A local average in the repulsive lattice gas on the bilayer triangular lattice

The infinite bilayer triangular lattice has sites A and B in each cell (x,y). The bonds are A–A(1,0), A–A(0,1), A–A(1,−1), A–B, B–B(1,0), B–B(0,1), B–B(1,−1) and their translates, where a bare letter means cell 0. Each site holds n = 0 or 1 particles. The Boltzmann weight has a factor (1/2)^(nᵢnⱼ) for each bond. Bound ⟨nᵢ⟩ on site B, averaged over the lattice's symmetries, in any periodic Gibbs state.

Bounds are rounded outwards (lower ones down, upper ones up), and the gaps between them come from the printed numbers.

Averaging over lattice symmetries keeps a state Gibbs. In a Gibbs state any finite set of free sites has Boltzmann probabilities given its boundary (the Dobrushin–Lanford–Ruelle equations), but the boundary's distribution is unknown. So any quantity's average lies between its least and greatest conditional mean, and terms that average to zero by symmetry may be added to it first. The tables give these conditional means, with one boundary state for each distinct row of means, and in each ⟨X⟩ is the wanted average.

Let site 0 = A be free, with the boundary 1 = A(1,0), 2 = A(−1,0), 3 = A(0,1), 4 = A(0,−1), 5 = A(1,−1), 6 = A(−1,1), 7 = B. Take X = n₀, Y = (n₁ + n₂ + n₃ + n₄ + n₅ + n₆ + n₇)/7, V = (n₀n₁ + n₀n₂ + n₀n₃ + n₀n₄ + n₀n₅ + n₀n₆)/6 and W = (n₁n₃ + n₁n₅ + n₂n₄ + n₂n₆ + n₃n₆ + n₄n₅)/6. By symmetry ⟨X⟩ = ⟨Y⟩ and ⟨V⟩ = ⟨W⟩.
boundary | odds 0:1 | X | Y | V | W | X − (11/23)(X − Y) | X − (22/51)(X − Y) + (9/59)(V − W)
0000000 | 1:1 | 1/2 | 0 | 0 | 0 | 0.261 | 0.284
0000001 | 2:1 | 1/3 | 1/7 | 0 | 0 | 0.242 | 0.251
0000010 | 2:1 | 1/3 | 1/7 | 1/18 | 0 | 0.242 | 0.260
0000011 | 4:1 | 1/5 | 2/7 | 1/30 | 0 | 194/805 | 0.242
0000110 | 4:1 | 1/5 | 2/7 | 1/15 | 0 | 194/805 | 0.247
0000111 | 8:1 | 1/9 | 3/7 | 1/27 | 0 | 0.263 | 0.254
0001100 | 4:1 | 1/5 | 2/7 | 1/15 | 1/6 | 194/805 | 0.222
0001101 | 8:1 | 1/9 | 3/7 | 1/27 | 1/6 | 0.263 | 0.228
0001110 | 8:1 | 1/9 | 3/7 | 1/18 | 1/6 | 0.263 | 0.231
0001111 | 16:1 | 1/17 | 4/7 | 1/34 | 1/6 | 0.304 | 0.259
0011110 | 16:1 | 1/17 | 4/7 | 2/51 | 1/3 | 0.304 | 0.235
0011111 | 32:1 | 1/33 | 5/7 | 2/99 | 1/3 | 0.357 | 0.278
0101010 | 8:1 | 1/9 | 3/7 | 1/18 | 1/3 | 0.263 | 0.206
0101011 | 16:1 | 1/17 | 4/7 | 1/34 | 1/3 | 0.304 | 0.234
0101110 | 16:1 | 1/17 | 4/7 | 2/51 | 1/2 | 0.304 | 0.210
0101111 | 32:1 | 1/33 | 5/7 | 2/99 | 1/2 | 0.357 | 0.252
0110100 | 8:1 | 1/9 | 3/7 | 1/18 | 0 | 0.263 | 0.257
0110101 | 16:1 | 1/17 | 4/7 | 1/34 | 0 | 0.304 | 0.28443
0111110 | 32:1 | 1/33 | 5/7 | 5/198 | 2/3 | 0.357 | 0.228
0111111 | 64:1 | 1/65 | 6/7 | 1/78 | 2/3 | 0.418 | 0.279
1111110 | 64:1 | 1/65 | 6/7 | 1/65 | 1 | 0.418 | 0.228
1111111 | 128:1 | 1/129 | 1 | 1/129 | 1 | 0.482 | 0.284
X − (11/23)(X − Y) is least at 0000011, 0000110 and 0001100, so ⟨X⟩ ≥ 194/805. X − (22/51)(X − Y) + (9/59)(V − W) is greatest at 0110101, so ⟨X⟩ ≤ 0.2845.

Using every such identity gives a linear program for the boundary states' probabilities. Each row below adds one set of free sites, which replaces any that it contains. Gaps are relative to |⟨nᵢ⟩|, which is 0.251 at the last row's midpoint.
region added | unknowns | ⟨nᵢ⟩ ≥ | ⟨nᵢ⟩ ≤ | gap | time
each single site | 26 | 0.241 | 0.278 | 15% | 0.01 s
A, A(0,1) | 312 | 0.2474 | 0.2563 | 3.5% | 0.08 s
A, B | 549 | 0.2474 | 0.2557 | 3.3% | 0.2 s
A, A(1,0), A(0,1) | 989 | 0.2474 | 0.2547 | 2.9% | 1 s

In row 2, the range is [0.0152, 0.4286] from one region and its own symmetries alone, [0.2433, 0.3033] with identities between single sites and [0.2470, 0.2576] with those between pairs. With the weight (1/2)^(nᵢnⱼ) changed to w^(nᵢnⱼ), row 2 gives [0.1707, 0.1998] at w = 1/5, [0.2028, 0.2206] at w = 1/3, [0.3036, 0.3068] at w = 2/3 and [0.3636, 0.3644] at w = 4/5.